Finite-size gap criteria for a qutrit chain with a matrix-product ground state

On an infinite chain with the states |0⟩, |1⟩, |2⟩, Ω has amplitudes ⋯A(s₁)A(s₂)⋯, where
A(0) = [[2,2], [1,2]]
A(1) = [[1,−1], [−2,−1]]
A(2) = [[2,−2], [−1,−1]]
In H = Σhᵢ, each h projects 2 adjacent sites on the kernel of their density matrix in Ω. Bound the bulk gap Δ.

All bounds are rounded outwards (lower ones down, upper ones up). The percentage width comes from the printed bounds, as does the percentage after “at least”, which is rounded down.

The entries of A(s₁)A(s₂) give the 2-site states that occur in Ω:
(1,1): 6|00⟩ − 2|01⟩ + 2|02⟩ + |10⟩ + 3|11⟩ + 3|12⟩ + 2|20⟩ + 6|21⟩ + 6|22⟩
(1,2): 8|00⟩ − 4|01⟩ − 6|02⟩ − |12⟩ − 2|22⟩
(2,1): 4|00⟩ − 3|01⟩ − 5|10⟩ − 3|12⟩ − 3|20⟩ + |21⟩ − |22⟩
(2,2): 6|00⟩ − 3|01⟩ − 4|02⟩ − 6|10⟩ + 3|11⟩ + 5|12⟩ − 4|20⟩ + 2|21⟩ + 3|22⟩
They span 4 of 9 dimensions. Products of length 2 span all 2×2 matrices and 3 sites have exactly 4 zero-energy states. So on any longer stretch those differ only by their end indices, and Ω is the infinite chain's only one. The range of h is the orthogonal complement, spanned by these vectors:
|00⟩ + 3|01⟩ + |10⟩ + |11⟩ − 2|20⟩ + 2|21⟩ − 2|22⟩
2|01⟩ − |02⟩ + 4|11⟩ − 2|12⟩
|00⟩ − 2|01⟩ + 3|02⟩ + 2|11⟩ + 2|12⟩ + |20⟩ − 3|21⟩ − 2|22⟩
3|00⟩ + 3|01⟩ + |02⟩ − 4|11⟩ − |20⟩ − 3|21⟩ + 3|22⟩
2|00⟩ + 4|01⟩ + |02⟩ − 4|10⟩ + 2|12⟩ + 5|20⟩ + |21⟩ − 4|22⟩

H² is H plus anticommutators, and only those of overlapping terms can be negative. Projectors obey {h₁,h₂} ≥ −c(h₁ + h₂), where c² is the largest eigenvalue x < 1 of h₁h₂. Its distinct blocks with such an x above 0:
On the 27 states connected to |000⟩ h₁ and h₂ have ranks 15 and 15; x = 0.7938
So c ≤ 0.891: H² ≥ (1 − 2c)H has coefficient −0.782 and fails.

Finite-size criteria. Let εₘ be the least nonzero level of m consecutive terms. Here ε₅ ≥ 0.0548, so for weights wⱼ the translates of (Σwⱼhⱼ)² sum to at least ε₅(Σwⱼ)²H/5, by Cauchy–Schwarz. That sum counts the products of terms n apart with weight qₙ = Σwⱼwⱼ₊ₙ. Compared with q₁H², it lacks only products of commuting terms, which are ≥ 0, and h² = h bounds its excess.
Knabe's flat weights: w = (1, 1, 1, 1, 1), q = (5, 4, 3, 2, 1), so 4H² + H ≥ (5²/5)·0.0548H, which is empty unless ε₅ > 1/5.
Gosset and Mozgunov's j(m + 1 − j): w = (5, 8, 9, 8, 5), q = (259, 224, 154, 80, 25), so 224H² + 35H ≥ (35²/5)·0.0548H, which is empty unless ε₅ > 1/7.

The transfer map E(X) = ΣA(s)XA(s)ᵀ is [[9,−1,−1,9], [−2,1,6,7], [−2,6,1,7], [6,5,5,6]] on X₁₁,X₁₂,X₂₁,X₂₂. From (x + 5)(x − 17)(x² − 5x − 54) = 0 its top eigenvalue is λ = 17, with left eigenvector L = [[20,17], [17,38]] and right R = [[2,1], [1,2]]. The next in modulus is 10.26, so the correlation length is 1.98.

One site has density matrix [[1624,−817,−580], [−817,538,388], [−580,388,388]]/2550. A single mode Σₓe^(ikx)(Oₓ − ⟨O⟩)Ω is orthogonal to Ω, so Δ is at most its energy f/S, where f and S are the Fourier sums over all x of ⟨O₀†HOₓ⟩ and of the connected Cₓ = ⟨O₀†Oₓ⟩. Cₓ and S come from unrounded values:
O | ⟨O⟩ | C₀, C₁, C₂ | f | k | S | Δ ≤
|0⟩⟨0| | 0.637 | 0.231, 0.0305, −0.00139 | 0.1954 + 0.05595 cos k | 2π/3 | 0.2109 | 0.794
|0⟩⟨1| | −0.320 | 0.108, 0.0161, 0.00990 | 0.0840 + 0.0218 cos k | 0 | 0.190 | 0.557
|0⟩⟨2| | −58/255 | 0.100, −7/65025, 0.0180 | 0.0826 − 0.0114 cos k | 0 | 0.170 | 0.419
|1⟩⟨0| | −0.320 | 0.534, 0.0161, 0.00990 | 0.701 + 0.0885 cos k | π | 0.515 | 1.19
|1⟩⟨1| | 0.211 | 0.166, −0.0134, 0.00406 | 0.2136 + 0.01460 cos k | π | 0.2051 | 0.971
|1⟩⟨2| | 0.152 | 0.129, 0.00248, −0.00109 | 0.1755 + 0.01974 cos k | π | 0.1212 | 1.29
|2⟩⟨0| | −58/255 | 0.585, −7/65025, 0.0180 | 0.5393 + 0.1135 cos k | π | 0.6169 | 0.691
|2⟩⟨1| | 0.152 | 0.188, 0.00248, −0.00109 | 0.2048 + 0.03122 cos k | π | 0.1800 | 0.965
|2⟩⟨2| | 0.152 | 0.129, 0.0118, 0.00363 | 0.1215 + 0.03337 cos k | π | 0.1079 | 0.817
Optimizing a plane wave of one tensor B that replaces the A's on 1, 2, 3, 4, 5 sites (8, 24, 72, 216, 648 parameters, 2 s) gives Δ ≤ 0.0560, 0.0534, 0.0520, 0.0513, 0.0508 at k = 0.

The lower bounds from each length follow, but no length makes a finite-size criterion positive. A semidefinite program also finds a γ for which H² − γH splits into positive m-term pieces and positive distant products, so Δ ≥ γ.
m | largest matrix | εₘ ≥ | unknowns in the program | γ | seconds
2 | 27 | 0.1090 | 15 | fails (≈ −0.0097) | 0.01
3 | 81 | 0.0878 | 276 | 0.0121 | 0.1
4 | 243 | 0.0688 | 3003 | 0.0204 | 9.7
5 | 729 | 0.0548 | – | not run | 0.5

So 0.0204 ≤ Δ ≤ 0.0508, a width of 60% of the upper bound. The level ε₅ exceeds Δ by at least 7.8%.

Multiplying A(1) by t and rebuilding h gives these brackets, from γ on 3 terms and B on 4 sites:
t | correlation length | Δ
1/3 | 1.74 | 0.00385 to 0.0169
1/2 | 1.77 | 0.00727 to 0.0307
1 | 1.98 | 0.0121 to 0.0513
2 | 2.96 | 0 to 0.0313
3 | 4.63 | 0 to 0.0115